How much do the electrons of Xe¹⁶⁺ repel?

Xe¹⁶⁺ (strontium-like xenon) has 38 electrons and a fixed nucleus, with H = Σᵢ(−½∇ᵢ² − 54/rᵢ) + W (continuum, nonrelativistic, atomic units), where W sums 1/rᵢⱼ over 703 pairs. Bound ⟨W⟩ and ⟨Σ1/rᵢ⟩ in an exact ground state, of energy E.

Bounds are rounded outwards (lower ones down, upper ones up). The gap and percentages come from the printed numbers.

The Hartree–Fock determinant [Kr] 4d² ³F gives E ≤ −7136. So for any number t, a lower bound L on H + tW gives, in the ground state, t⟨W⟩ ≥ L − E ≥ L + 7136. Smearing the 38 electrons to Gaussians of width s lowers their repulsion, and their difference from a screening charge (charges q shaped like exp(−r²/a²)) has a positive Coulomb energy. Dropping that square gives Onsager's inequality W ≥ Σᵢu(rᵢ) − D, with u(r) = maxₛ[Σq erf(r/√(a² + s²))/r − 1/(√(2π)s)] and D = ΣΣqq′/√(π(a² + a′²)). That leaves independent electrons, whose lowest levels we add up. At t = 0, (q, a) = (1.8, 0.028), (5.9, 0.08), (16.7, 0.22), (13.5, 0.58) gives D ≤ 2230.93 (the unrounded sum of self-energies near 46.2, 174, 506, 125 and cross terms near 141, 153, 47.2, 475, 154, 410). At a few radii, with one term for each Gaussian and the smeared electron's self-energy last, adding the terms as rounded:

r | best s | u(r) | screened charge 54 − ru
0.02 | 0.020 | 53 + 79 + 85 + 26 − 20 = 223 | 49.5
0.05 | 0.029 | 33.1 + 70.1 + 83.5 + 26.2 − 13.8 = 199.1 | 44.0
0.1 | 0.045 | 17.9 + 51.7 + 78.7 + 25.9 − 8.9 = 165.3 | 37.5
0.2 | 0.074 | 9.0 + 29.2 + 64.9 + 25.1 − 5.4 = 122.8 | 29.4
0.5 | 0.18 | 3.60 + 11.80 + 32.97 + 20.40 − 2.22 = 66.55 | 20.7
1 | 0.38 | 1.80 + 5.90 + 16.68 + 12.94 − 1.05 = 36.27 | 17.7
2 | 0.87 | 0.90 + 2.95 + 8.34 + 6.70 − 0.46 = 18.43 | 17.1

Lower bounds on the filled levels of −½∇² − 54/r + u are 1s² −1241.28, 2s² −204.02, 2p⁶ −193.99, 3s² −54.21, 3p⁶ −49.81, 3d¹⁰ −41.46, 4s² −20.44, 4p⁶ −18.72, 4d² −15.65, so E ≥ −5060.92 − 2230.93 ≥ −7292. That gap, 156 or 2.2% of the upper bound's size, gets divided by t, so t can't be small, while a large t distorts the atom.

The ground state's kinetic energy is |E| (virial theorem), so rescaling it gives the sharper 2|E| − t⟨W⟩ ≤ 2√(|E||L|). As |E| − √(|E||L|) grows with |E| here, 7136 may stand for |E|. The table shows both versions.

t | L | ⟨W⟩, plain | ⟨W⟩, rescaled
−1 | −9660 | ≤ 2524 | ≤ 2334
−0.95 | −9525 | ≤ 2515 | ≤ 2334
−0.7 | −8878 | ≤ 2489 | ≤ 2353
−0.5 | −8390 | ≤ 2508 | ≤ 2407
−0.3 | −7929 | ≤ 2644 | ≤ 2574
−0.15 | −7603 | ≤ 3114 | ≤ 3064
0.1 | −7095 | ≥ 410 | ≥ 410
0.2 | −6905 | ≥ 1155 | ≥ 1164
0.3 | −6724 | ≥ 1373 | ≥ 1393
0.5 | −6390 | ≥ 1492 | ≥ 1533
0.7 | −6100 | ≥ 1480 | ≥ 1538
1 | −5759 | ≥ 1377 | ≥ 1450

At t = −1, the repulsion is gone, and L = −54²(2/2 + 8/8 + 18/18 + 10/32). Hence ⟨W⟩ ≤ 2(7136 − √(7136 × 9660))/(−1) ≤ 2334.

At t = 0.7, with u and D multiplied by 1.7, (q, a) = (2.2, 0.031), (7.2, 0.099), (17.7, 0.33), (6.6, 1.5) gives 1.7D ≤ 2577.49 (the unrounded sum of self-energies near 106, 355, 644, 19.7 and cross terms near 293, 225, 18.6, 710, 60.6, 146) and, per electron, the lower bounds 1s² −1152.37, 2s² −144.37, 2p⁶ −130.05, 3s² −17.70, 3p⁶ −12.68, 3d¹⁰ −3.58, 4s² −0.63, 8 at the edge of the continuum −0.01, so H + tW ≥ −3522.40 − 2577.49 ≥ −6100. Hence ⟨W⟩ ≥ 2(7136 − √(7136 × 6100))/0.7 ≥ 1538.

So 1538 ≤ ⟨W⟩ ≤ 2334, around the determinant's 2121. The width is 38% of that value and 5.1 times the energy gap, and rescaling removed 20% of the plain interval. The virial theorem also gives 54⟨Σ1/rᵢ⟩ = ⟨W⟩ + 2|E|, so ⟨Σ1/rᵢ⟩ is between (1538 + 14272)/54 ≥ 292 and (2334 + 14584)/54 ≤ 314. The determinant has 2 × 53.5 + 2 × 12.3 + 6 × 12.3 + 2 × 4.5 + 6 × 4.5 + 10 × 4.3 + 2 × 2.0 + 6 × 1.9 + 2 × 1.8 ≈ 303, subshell by subshell. The ratio of repulsion to nuclear attraction, ⟨W⟩/(⟨W⟩ + 2|E|), lies between 0.095 and 0.141.